Hydrogen in a spherical cavity with a harmonic potential: local-energy bounds

In atomic units, H = −½∇² − 1/r + 0.005r² acts in the 3D continuum region r < 4, with ψ = 0 at r = 4. Bound E, the lowest level with ℓ = 0, from both sides. Levels are counted within that sector.

Bounds, including intermediate ones, are rounded outwards (lower ones down, upper ones up). Gaps and shortfalls come from the printed numbers.

The term 0.005r² is at least 0. Removing the wall at r = 4 lowers every level, to the Coulomb level n = 1, so E ≥ −1²/(2·1²) = −0.5000. The tangent 1/r ≤ (1/8)/r² + 2 turns the empty cavity's Bessel order 1/2 into 0. That function's first positive zero exceeds 2.404, so E ≥ 2.404²/32 − 2 ≥ −1.820.

Put r = 4x and write the radial function as f(x). On 0 < x < 1,
  Hf = [−25x f″ − 50f′ − (200 − 64x³)f]/(800x).
The boundary condition is f(1) = 0. If f > 0 inside, E lies between the extremes of the local energy e = Hf/f (Barta). For e to stay finite, f needs f′(0) = −4f(0) (the cusp) and f″(1) = −2f′(1).

For f = a₀ + a₁x + a₂x² + a₃x³ that means 4a₀ + a₁ = 0, a₀ + a₁ + a₂ + a₃ = 0 and a₁ + 3a₂ + 6a₃ = 0, so f = 3 − 12x + 14x² − 5x³ = (1 − x)(3 − 9x + 5x²). It has a zero between 0 and 1/2, since f(1/2) = −1/8, and gives no bound.

Degree 8 allows:
  f = (1 − x)(50 − 150x + 242x² − 265x³ + 213x⁴ − 121x⁵ + 43x⁶ − 7x⁷) = 50 − 200x + 392x² − 507x³ + 478x⁴ − 334x⁵ + 164x⁶ − 50x⁷ + 7x⁸,
  f′ = −200 + 784x − 1521x² + 1912x³ − 1670x⁴ + 984x⁵ − 350x⁶ + 56x⁷,
  f″ = 784 − 3042x + 5736x² − 6680x³ + 4920x⁴ − 2100x⁵ + 392x⁶,
  800x·Hf = −18800x + 73700x² − 134400x³ + 142100x⁴ − 80312x⁵ + 4752x⁶ + 27992x⁷ − 22776x⁸ + 10496x⁹ − 3200x¹⁰ + 448x¹¹,
  e = (−4700 + 13725x − 19875x² + 15650x³ − 4428x⁴ − 3240x⁵ + 3758x⁶ − 1936x⁷ + 688x⁸ − 112x⁹)/(10000 − 30000x + 48400x² − 53000x³ + 42600x⁴ − 24200x⁵ + 8600x⁶ − 1400x⁷).
Expand both polynomials in x^j(1 − x)^(9 − j):
j | numerator | denominator | ratio
0 | −4700 | 10000 | −0.47000
1 | −28575 | 60000 | −0.47625
2 | −79275 | 168400 | −0.47075
3 | −133975 | 285800 | −0.46877
4 | −151503 | 321000 | −0.47197
5 | −117705 | 247800 | −0.47500
6 | −62307 | 131800 | −0.47274
7 | −21907 | 46600 | −0.47011
8 | −4735 | 10000 | −0.47350
9 | −470 | 1000 | −0.47000
The denominators are positive, so f has no other zero and e is a weighted mean of the ratios. Rows 1 and 3 prove −0.47625 ≤ E ≤ −0.46877. Subdivision sharpens that to −0.47250 ≤ E ≤ −0.46999, with e least near x = 0.16.

Degree 9 allows:
  f = (1 − x)(130 − 390x + 630x² − 699x³ + 595x⁴ − 396x⁵ + 197x⁶ − 64x⁷ + 10x⁸) = 130 − 520x + 1020x² − 1329x³ + 1294x⁴ − 991x⁵ + 593x⁶ − 261x⁷ + 74x⁸ − 10x⁹,
  f′ = −520 + 2040x − 3987x² + 5176x³ − 4955x⁴ + 3558x⁵ − 1827x⁶ + 592x⁷ − 90x⁸,
  f″ = 2040 − 7974x + 15528x² − 19820x³ + 17790x⁴ − 10962x⁵ + 4144x⁶ − 720x⁷,
  800x·Hf = −49000x + 194700x² − 372880x³ + 451170x⁴ − 359170x⁵ + 161744x⁶ + 1816x⁷ − 55724x⁸ + 39952x⁹ − 16704x¹⁰ + 4736x¹¹ − 640x¹²,
  e = (−24500 + 72850x − 113590x² + 111995x³ − 67590x⁴ + 13282x⁵ + 14190x⁶ − 13672x⁷ + 6304x⁸ − 2048x⁹ + 320x¹⁰)/(52000 − 156000x + 252000x² − 279600x³ + 238000x⁴ − 158400x⁵ + 78800x⁶ − 25600x⁷ + 4000x⁸).
Expand both polynomials in x^j(1 − x)^(10 − j):
j | numerator | denominator | ratio
0 | −24500 | 52000 | −0.47115
1 | −172150 | 364000 | −0.47294
2 | −560440 | 1188000 | −0.47175
3 | −1114125 | 2360400 | −0.47201
4 | −1489745 | 3152800 | −0.47251
5 | −1396303 | 2958000 | −0.47204
6 | −930625 | 1974800 | −0.47125
7 | −437707 | 927600 | −0.47187
8 | −139127 | 294400 | −0.47258
9 | −26931 | 57200 | −0.47082
10 | −2459 | 5200 | −0.47288
Rows 1 and 9 prove −0.47294 ≤ E ≤ −0.47082.

The next level in the sector is Δ ≈ 0.920 higher. Polynomials fitted to flatten e about a numerical solution's energy, checked exactly, give:
degree | lower | upper | gap/Δ | seconds
5 | −0.55 | −0.35 | 0.22 | 0.005
7 | −0.4747 | −0.4689 | 0.0063 | 0.01
9 | −0.47211 | −0.47198 | 1.4e-4 | 0.02
11 | −0.4720474 | −0.4720455 | 2.1e-6 | 0.02
14 | −0.4720464503 | −0.4720464482 | 2.3e-9 | 0.03

At E ≈ −0.4720 the eigenfunction's series begins 1 − 4x + 7.85x² − 10.3x³ + 10.2x⁴ − 8.22x⁵, and f/130 begins 1 − 4x + 7.85x² − 10.2x³ + 9.95x⁴ − 7.62x⁵. The printed f of degree 9 has ⟨r⟩ ≈ 1.326, against 1.326 for the eigenfunction (both uncertified). Its bounds are 0.0023 Δ apart, while its mean energy is only 3.9e-9 Δ above E (from unrounded values). The comparison bounds fall short of the best upper bound by 0.030 Δ (free atom) and 1.5 Δ (inverse-square tangent).

Local-energy bounds on the same level with ∂ψ/∂r = −σψ at r = 4:
σ | lower | upper
0 | −0.51040 | −0.51039
0.2 | −0.50114 | −0.50113
2 | −0.48097 | −0.48096
∞ (ψ = 0) | −0.47205 | −0.47204